Bounds on the barrier to linearity of H₂GeNH

H₂GeNH has a symmetric H₂Ge–N unit in the yz plane, with z pointing from Ge to N, and H′ turned about z by τ from the +y side. The geometries, and the symmetries whose lowest states are wanted, are (each labelled in its own group):
∠GeNH′ | Ge–H | Ge–N | N–H′ | ∠HGeN | τ | state | configuration
109° | 1.54 Å | 1.71 Å | 1.03 Å | 123° | 0° | ¹A′ in Cs | 14a′² 15a′² 16a′² 5a″²
160° | 1.54 Å | 1.65 Å | 1.00 Å | 123° | 0° | ¹A′ in Cs | 14a′² 15a′² 16a′² 5a″²
180° | 1.54 Å | 1.65 Å | 1.00 Å | 123° | 0° | ¹A₁ in C₂v | 11a₁² 4b₂² 5b₂² 4b₁²

At each geometry Ĥ is the Coulomb Hamiltonian of 8 electrons (34 more are frozen) in 9 orbitals: the highest occupied orbitals of restricted Hartree–Fock in cc-pVDZ, and the virtual combinations that complete the STO-3G space by largest overlap. Its rounded integrals define a finite-basis problem, not the continuum one. Bound the energy differences, in mEh, from k Lanczos steps on each Hartree–Fock (HF) determinant. Bounds are rounded outwards. Widths are taken from the printed bounds; other table entries, intermediate steps and diagnostics use unrounded values.

As exceptions, Ritz differences, bounds on differences and percentages based on them come from bounds that are already rounded. The percentage after “at least” is rounded down.

Count each spectrum from its own HF energy (−2131.453 Eh at 109°), so that the first Lanczos element is a₁ = 0. Later diagonal elements are a_k, and off-diagonal ones b_k. β is the second level rounded down, proved by an untimed Cholesky factorization of the whole matrix with its lowest state lifted. Percentages are the largest uncertified weights of excitations.
∠GeNH′ | HF energy | states | second level | β | largest part of b₁² | b₁ | a₂ | b₂
109° | 0 | 2744 | 68% 5a″ → 6a″ | 213 | 14% 5a″² → 6a″² | 311.39 | 1428.11 | 640.35
160° | 15.98125 | 2744 | 61% 16a′ → 17a′ | 234 | 16% 5a″² → 6a″² | 286.07 | 1412.67 | 683.58
180° | 19.70688 | 1408 | 78% 4b₁ → 5b₁ | 249 | 17% 4b₁² → 5b₁² | 284.83 | 1408.61 | 688.44

The lowest Ritz value U is an upper bound, and Temple's U − σ²/(β − U) a lower one. Lehmann's, the best from the same moments, is the lowest level after adding the diagonal element that makes β an eigenvalue. Take k = 2. At 109°, U = 1428.11/2 − √(1428.11²/4 + 311.39²) ≈ −64.94, with the residual σ = 640.35×64.94/√(311.39² + 64.94²) = 130.73, so Temple gives −64.94 − 130.73²/277.94 ≈ −126.5. Lehmann's extra element is 213 + 640.35²/(1428.11 − 213 + 311.39²/213) = 458.5, which gives −116.6. At 180°, U = 1408.61/2 − √(1408.61²/4 + 284.83²) ≈ −55.41, with the residual σ = 688.44×55.41/√(284.83² + 55.41²) = 131.46, so Temple gives −55.41 − 131.46²/304.41 ≈ −112.2. Lehmann's extra element is 249 + 688.44²/(1408.61 − 249 + 284.83²/249) = 568.1, which gives −101.3.

To enclose the difference between 180° and 109° (uncertified, 29.37), start from that of the HF energies, add a bound on the first one's correlation energy, and subtract the opposite bound on the second's. The correlation energies shown use Lehmann's bound:
k | ms | correlation, 109° | correlation, 180° | Ritz difference (no bound) | Temple | Lehmann | width/difference
1 | 8 | [−455.3, 0] | [−325.9, 0] | 19.7 | [−306.2, 475.1] | [−306.2, 475.1] | 27
2 | 14 | [−116.6, −64.9] | [−101.3, −55.4] | 29.2 | [−27.6, 90.9] | [−16.7, 81.0] | 3.3
3 | 19 | [−86.8, −73.5] | [−75.9, −64.1] | 29.11 | [11.7, 48.6] | [17.3, 42.5] | 0.86
4 | 24 | [−80.8, −76.0] | [−70.6, −66.6] | 29.11 | [22.0, 37.7] | [25.1, 34.0] | 0.30
6 | 31 | [−78.28, −77.49] | [−68.55, −67.95] | 29.25 | [27.94, 31.13] | [28.64, 30.04] | 0.048
8 | 38 | [−77.96, −77.80] | [−68.271, −68.186] | 29.32 | [29.126, 29.691] | [29.235, 29.481] | 0.0084
10 | 45 | [−77.912, −77.881] | [−68.246, −68.230] | 29.36 | [29.306, 29.470] | [29.341, 29.389] | 0.0016

Against the uncertified −77.90 and −68.24, the printed upper bounds at k = 4 are off by 1.9 and 1.64, which cancel to 0.26 in their difference. In the enclosure they add, along with Lehmann's 2.9 and 2.36, to 8.8 before its own rounding. The first row to prove that 180° lies above 109° is k = 3. Correlation within this space raises the difference by at least 48%.

∠GeNH′ | largest weights (uncertified) | correlation, k = 10 | above 109° | kJ/mol | CCSD(T), kJ/mol
109° | 93% RHF and 2.6% 5a″² → 6a″² | [−77.912, −77.881] | 0 | 0 | 0
160° | 93% RHF and 2.6% 5a″² → 6a″² | [−68.429, −68.411] | [25.433, 25.483] | [66.77, 66.91] | 55.6
180° | 93% RHF and 2.6% 4b₁² → 5b₁² | [−68.246, −68.230] | [29.341, 29.389] | [77.03, 77.17] | 64.6

No other symmetry of the same spin in this space falls below these bounds. So in this model any path from 109° through the 180° geometry climbs at least 77.03 kJ/mol; other paths are not bounded. The last column, uncertified, correlates the valence electrons in all of cc-pVDZ. It puts 180° 16% below the middle of its interval, an effect of the small space that the bounds do not cover.